Replacing the long-range repulsion in a 12-dot piece of the triangular lattice by a short-range lower bound

The dots, with one orbital each, lie on a triangular grid:

 1   2   3       4   5
   6       7   8   9
10  11  12

The 16 nearest-neighbour bonds are 1–2–3, 4–5, 7–8–9, 10–11–12, 1–6, 2–6, 3–7, 4–8, 4–9, 5–9, 6–10, 6–11 and 7–12. The Hamiltonian is H = −t Σ hᵢⱼ + U Σ nᵢ↑nᵢ↓ + Σ Vᵢⱼnᵢnⱼ, where hᵢⱼ = Σσ (c†ᵢσ cⱼσ + h.c.) hops along a bond. Here t = 1 and U = 12, so energies are in units of t. The last sum has each pair of dots once. At r spacings apart, Vᵢⱼ is 4/r rounded to 0.01.

E₀ is the lowest energy of this finite extended Hubbard model with three electrons. How much of the repulsion can a short-range model keep, while staying below it as an operator?

Bounds are rounded outwards (lower ones down, upper ones up), and the uniform repulsion W is rounded down. Errors come from the printed numbers.

Up to one-body terms the repulsion is ½Σᵢⱼ Vᵢⱼnᵢnⱼ, with Vᵢᵢ = U. Some of its rows are:
dot 1: 12.00, 4.00, 2.00, 1.00, 0.80, 4.00, 1.51, 1.11, 0.87, 2.31, 2.00, 1.51
dot 2: 4.00, 12.00, 4.00, 1.33, 1.00, 4.00, 2.31, 1.51, 1.11, 2.00, 2.31, 2.00
dot 3: 2.00, 4.00, 12.00, 2.00, 1.33, 2.31, 4.00, 2.31, 1.51, 1.51, 2.00, 2.31
dot 4: 1.00, 1.33, 2.00, 12.00, 4.00, 1.11, 2.31, 4.00, 4.00, 0.92, 1.15, 1.51
dot 5: 0.80, 1.00, 1.33, 4.00, 12.00, 0.87, 1.51, 2.31, 4.00, 0.76, 0.92, 1.15
dot 6: 4.00, 4.00, 2.31, 1.11, 0.87, 12.00, 2.00, 1.33, 1.00, 4.00, 4.00, 2.31

Put xᵢ = nᵢ − ρᵢ, with ρ = (0.26, 0.3, 0.17, 0.28, 0.29, 0.31, 0.16, 0.13, 0.32, 0.27, 0.31, 0.2) rounded from the density of H's numerical ground state and adjusted so that Σxᵢ = 0; all eigenvalues below are on such neutral vectors. If V − W is positive semidefinite on them, dropping ½x·(V − W)x can only lower the energy. This is Onsager's argument, and it leaves the repulsion W and a one-body potential. The simpler model's ground state, tried in the full H, also gives an upper bound. A uniform on-site W can be as large as V's least eigenvalue, 6.441, whose charge pattern is (−0.002, 0.28, −0.36, 0.17, −0.14, −0.25, 0.55, −0.39, 0.20, 0.01, 0.27, −0.33). With W = 6.44, the dropped term's mean in H's numerical ground state is spread over V's eigenvectors as follows.

eigenvalue v | ⟨x²⟩ along it | ½(v − 6.44)⟨x²⟩
6.441 | 0.2018 | 0.0001
6.926 | 0.2609 | 0.063
7.091 | 0.2665 | 0.087
7.392 | 0.2627 | 0.125
7.942 | 0.2839 | 0.213
8.075 | 0.2729 | 0.223
9.214 | 0.2330 | 0.323
9.463 | 0.1934 | 0.292
12.764 | 0.1098 | 0.347
13.228 | 0.1109 | 0.376
19.570 | 0.0255 | 0.167

A small semidefinite program then chooses, for each of three ranges, a W that is positive semidefinite on neutral vectors and makes that mean nearly least, and V − W ⪰ 0 is checked exactly after rounding. The longest-ranged W is not shown. The table has each entry where some W isn't 0.

dot or pair | V | W on-site | W up to one bond
1 | 12.00 | 8.16 | 9.35
2 | 12.00 | 6.36 | 9.37
3 | 12.00 | 6.66 | 8.75
4 | 12.00 | 7.85 | 9.10
5 | 12.00 | 6.97 | 10.73
6 | 12.00 | 6.72 | 9.03
7 | 12.00 | 5.86 | 8.77
8 | 12.00 | 4.84 | 8.08
9 | 12.00 | 7.87 | 9.97
10 | 12.00 | 8.18 | 9.27
11 | 12.00 | 6.26 | 9.32
12 | 12.00 | 7.01 | 8.82
1–2 | 4.00 | 0 | 1.68
1–6 | 4.00 | 0 | 1.38
2–3 | 4.00 | 0 | 1.49
2–6 | 4.00 | 0 | 1.50
3–7 | 4.00 | 0 | 1.32
4–5 | 4.00 | 0 | 2.14
4–8 | 4.00 | 0 | 0.83
4–9 | 4.00 | 0 | 1.71
5–9 | 4.00 | 0 | 2.48
6–10 | 4.00 | 0 | 1.35
6–11 | 4.00 | 0 | 1.47
7–8 | 4.00 | 0 | 1.28
7–12 | 4.00 | 0 | 1.39
8–9 | 4.00 | 0 | 1.16
10–11 | 4.00 | 0 | 1.64
11–12 | 4.00 | 0 | 1.47

Each interacting model's energy is certified by Cholesky factorization in every spin sector, in about 0.07 s. The best determinant found gives −2.083, which is 0.377 above the last row's upper bound. Errors are measured from that bound, as shares of this correlation energy.

W | largest eigenvalue of V − W | dropped term's mean in H's state | Σ⟨nᵢ↑nᵢ↓⟩ in the simpler model | E₀ ≥ | E₀ ≤ | lower bound's error
none (Hartree) | 19.57 | 9.371 | 0.25 | −13.275 | 1.660 | 2869%
uniform on-site | 13.13 | 2.216 | 0.05 | −5.087 | −1.313 | 697%
on-site | 12.55 | 1.586 | 0.05 | −4.655 | −1.187 | 582%
up to one bond | 6.27 | 0.440 | 0.01 | −2.937 | −2.408 | 127%
up to two bonds | 3.41 | 0.155 | 0.01 | −2.623 | −2.451 | 43%
all of V | 0.00 | 0.000 | 0.01 | −2.461 | −2.460 | –

A lower bound loses the dropped mean plus whatever the simpler model gains by relaxing: in the row “on-site”, 1.586 + 0.609 = 2.195. Cutting V off in the fluctuations x, while keeping the one-body potential, isn't safe. Taking U alone or U and the bonds' Vᵢⱼ as W leaves least eigenvalues of −5.56 and −5.32 in V − W, and gives energies of about 1.271 and −2.043, both above E₀.